Casimir inequalities for the spin-(1, 2) Heisenberg dimerized J₁–J₂ chain

Each cell n ∈ ℤ has spins aₙ and bₙ of lengths 1 and 2 (ħ = 1), and

H = Σₙ [2 aₙ·bₙ + 3 bₙ·aₙ₊₁ + aₙ·aₙ₊₁ + bₙ·bₙ₊₁].

Bound the ground-state energy per cell, e, in exact rationals by adding angular momenta.

Bounds and percentage ranges are rounded outwards (lower ends down, upper ends up), but a fraction's decimal after ≈ is rounded to the nearest. The gap and percentages come from the printed bounds.

Averaged over n, let x = ⟨aₙ·bₙ⟩, y = ⟨bₙ·aₙ₊₁⟩, z = ⟨aₙ·aₙ₊₁⟩ and u = ⟨bₙ·bₙ₊₁⟩, so that e = 2x + 3y + z + u. A block here is two groups of spins, with one coupling inside each and one between them. The pairs in a group of total length A add up to [A(A + 1) − Σs(s + 1)]/2, and groups of lengths A ≥ B have a scalar product in [−B(A + 1), AB]. A block's lowest level is a linear inequality on the means, and a linear program combines these.

Single bonds give x ≥ −3, y ≥ −3, z ≥ −2 and u ≥ −6, so e ≥ −6 − 9 − 2 − 6 = −23.

Blocks of three spins:
- With a₁ + b₁ of length 1, 2 or 3, 3 a₂·(a₁ + b₁) + a₁·b₁ is at least −6 − 3 = −9, −9 − 1 = −10 or −12 + 2 = −10, so x + 3y + 3z ≥ −10 (the last optimum had −18).
- With b₁ + b₂ of length 0, 1, 2, 3 or 4, 2 a₂·(b₁ + b₂) + b₁·b₂ is at least −6, −9, −9, −8 or −6, so 2x + 2y + u ≥ −9 (was −18).
- With b₁ + a₂ of length 1, 2 or 3, 2 b₂·(b₁ + a₂) + 3 b₁·a₂ is at least −6 − 9 = −15, −12 − 3 = −15 or −16 + 6 = −10, so 2x + 3y + 2u ≥ −15 (was −27).
Then e = (1/3)(x + 3y + 3z) + (2/3)(2x + 2y + u) + (1/6)(2x + 3y + 2u) + (1/6)y ≥ −10/3 − 6 − 5/2 − 1/2 = −37/3 ≈ −12.3333. An optimal point is x = 0, y = −3, z = −1/3, u = −3. Such blocks of four, five or six gain nothing in x, y, z and u alone.

Bring in the uncoupled p = ⟨bₙ·aₙ₊₂⟩, which must cancel in the end:
- With b₁ + b₂ + a₃ of length 0, 1, 2, 3, 4 or 5, 2 a₂·(b₁ + b₂ + a₃) + b₁·b₂ + b₁·a₃ + b₂·a₃ is at least −7, −10, −10, −9, −7 or −4, so 2x + 3y + 2z + u + p ≥ −10.
- With b₁ + a₂ of length 1, 2 or 3, −2 a₃·(b₁ + a₂) + b₁·a₂ is at least −2 − 3 = −5, −4 − 1 = −5 or −6 + 2 = −4, so y − 2z − 2p ≥ −5.
- b₁·a₃ ≤ 1×2, so p ≤ 2.
Then e = (3/4)(2x + 3y + 2z + u + p) + (1/4)(2x + 2y + u) + (1/4)(y − 2z − 2p) − (1/4)p ≥ −15/2 − 9/4 − 5/4 − 1/2 = −23/2 = −11.5. An optimal point is x = −1/2, y = −2, z = −1/2, u = −4, p = 2.

Bring in the uncoupled q = ⟨aₙ·bₙ₊₁⟩ and r = ⟨bₙ·bₙ₊₂⟩, which must cancel in the end:
- With b₁ + b₂ + a₃ of length 0, 1, 2, 3, 4 or 5, 3 a₂·(b₁ + b₂ + a₃) + b₁·b₂ + b₁·a₃ + b₂·a₃ is at least −7, −12, −13, −13, −12 or −10, so 3x + 4y + 3z + u + p ≥ −13.
- With b₁ + a₂ + a₃ + b₃ of length 0, 1, 2, 3, 4, 5 or 6, 2 b₂·(b₁ + a₂ + a₃ + b₃) + b₁·a₂ + b₁·a₃ + b₁·b₃ + a₂·a₃ + a₂·b₃ + a₃·b₃ is at least −8, −13, −17, −18, −18, −17 or −15, so 3x + 3y + z + 4u + p + q + r ≥ −18.
- Of the 18 choices of length for b₁ + a₂ + b₃ and b₂ + a₃, 10 (b₂ + a₃)·(b₁ + a₂ + b₃) + 4 (b₁·a₂ + b₁·b₃ + a₂·b₃) + 21 b₂·a₃ is least at (2, 1), (4, 2) and (5, 2), the first giving −30 − 16 − 63 = −109, so 20x + 25y + 10z + 20u + 10p + 4q + 4r ≥ −109.
- With b₁ + a₂ and a₃ + b₃ of lengths (1, 1), (1, 2), (1, 3), (2, 1), (2, 2), (2, 3), (3, 1), (3, 2) or (3, 3), −4 (b₁ + a₂)·(a₃ + b₃) + 5 b₁·a₂ + 2 a₃·b₃ is at least −25, −25, −23, −19, −23, −25, −8, −16 or −22, so 2x + 5y − 4z − 4p − 4q − 4r ≥ −25.
- With b₁ + a₂ and a₃ + b₃ of lengths (1, 1), (1, 2), (1, 3), (2, 1), (2, 2), (2, 3), (3, 1), (3, 2) or (3, 3), −6 (b₁ + a₂)·(a₃ + b₃) + 9 b₁·a₂ + 2 a₃·b₃ is at least −39, −41, −41, −27, −35, −41, −6, −20 or −32, so 2x + 9y − 6z − 6p − 6q − 6r ≥ −41.
Then e = (1/2)(3x + 4y + 3z + u + p) + (3/74)(3x + 3y + z + 4u + p + q + r) + (5/296)(20x + 25y + 10z + 20u + 10p + 4q + 4r) + (1/148)(2x + 5y − 4z − 4p − 4q − 4r) + (1/74)(2x + 9y − 6z − 6p − 6q − 6r) + (89/296)(y − 2z − 2p) ≥ −13/2 − 27/37 − 545/296 − 25/148 − 41/74 − 445/296 = −418/37 ≈ −11.2973. An optimal point is x = −1/37, y = −87/37, z = −24/37, u = −131/37, p = 73/37, q = 127/74, r = 19/74.

All two-group blocks of up to six among seven consecutive spins (ordered a₁, b₁, a₂, …), with 12 unknowns, stay at −418/37. The uncoupled p, q and r were picked with hindsight, by trying subsets of the means in this program's certificate.

From above, take products of blocks in which two groups at full length are coupled to their least total spin. The projection theorem gives the moments, and a bond between blocks has their product. Periods of 1, 2, 3 and 4 cells were searched.
- Single spins, repeated every two cells: point a₁, b₁ up and a₂, b₂ down. Then x = 2, y = −2, z = −1 and u = −4, so e ≤ −7.
- Pairs, repeated every two cells: couple b₁ with a₂ to total spin 1, pointing down, so that ⟨b₁·a₂⟩ = −3, ⟨bᶻ₁⟩ = −3/2 and ⟨aᶻ₂⟩ = 1/2; likewise b₂ with a₃, pointing up. Then x = 3/4, y = −3, z = −1/4 and u = −9/4, so e ≤ −10.
- Up to four spins: nothing lower was found.

Numerically, weighted clusters of 7 spins certify e ≥ −10.795 (0.4 s for the best cluster tried), and a matrix-product state of bond dimension 32 certifies e ≤ −10.577 (0.8 s). The gap between the rational bounds −418/37 and −10 is 1.30, about 12% of |e| ≈ 10.577. By the numerical bounds, the rational lower bound's own error is 38 to 56% of that gap.

The matrix-product state has x = 0.602, y = −2.823, z = −0.414, u = −2.898, p = 1.287, q = 0.270 and r = 0.469 (uncertified). Its excess over −418/37, which includes its own error, is the sum of each inequality's slack times its multiplier:

inequality | slack | multiplier | product
3x + 4y + 3z + u + p ≥ −13 | 0.661 | 1/2 | 0.331
3x + 3y + z + 4u + p + q + r ≥ −18 | 1.357 | 3/74 | 0.055
20x + 25y + 10z + 20u + 10p + 4q + 4r ≥ −109 | 4.191 | 5/296 | 0.071
2x + 5y − 4z − 4p − 4q − 4r ≥ −25 | 5.641 | 1/148 | 0.038
2x + 9y − 6z − 6p − 6q − 6r ≥ −41 | 7.125 | 1/74 | 0.096
y − 2z − 2p ≥ −5 | 0.431 | 89/296 | 0.130

These products, from the rounded means, add up to 0.721.

With coupling J on the z and u bonds, e = 2x + 3y + Jz + Ju. Keep to coupled pairs. Other blocks then matter too, and give x + y ≥ −5, x + 2y + 2z ≥ −7, 4x + 4y + u ≥ −16, 3x + 3y + u ≥ −12, 4x + 6y + 3z + 3u ≥ −28, z ≥ −3/2 and u ≥ −5.

J | optimal x, y, z, u | e ≥
0 to 4/9 | −2, −3, 1/2, 4 | −13 + (9/2)J
4/9 to 3/5 | −1, −3, 0, 0 | −11
3/5 to 3/2 | 0, −3, −1/3, −3 | −9 − (10/3)J
3/2 to 12 | −1/4, −5/4, −3/2, −5 | −17/4 − (13/2)J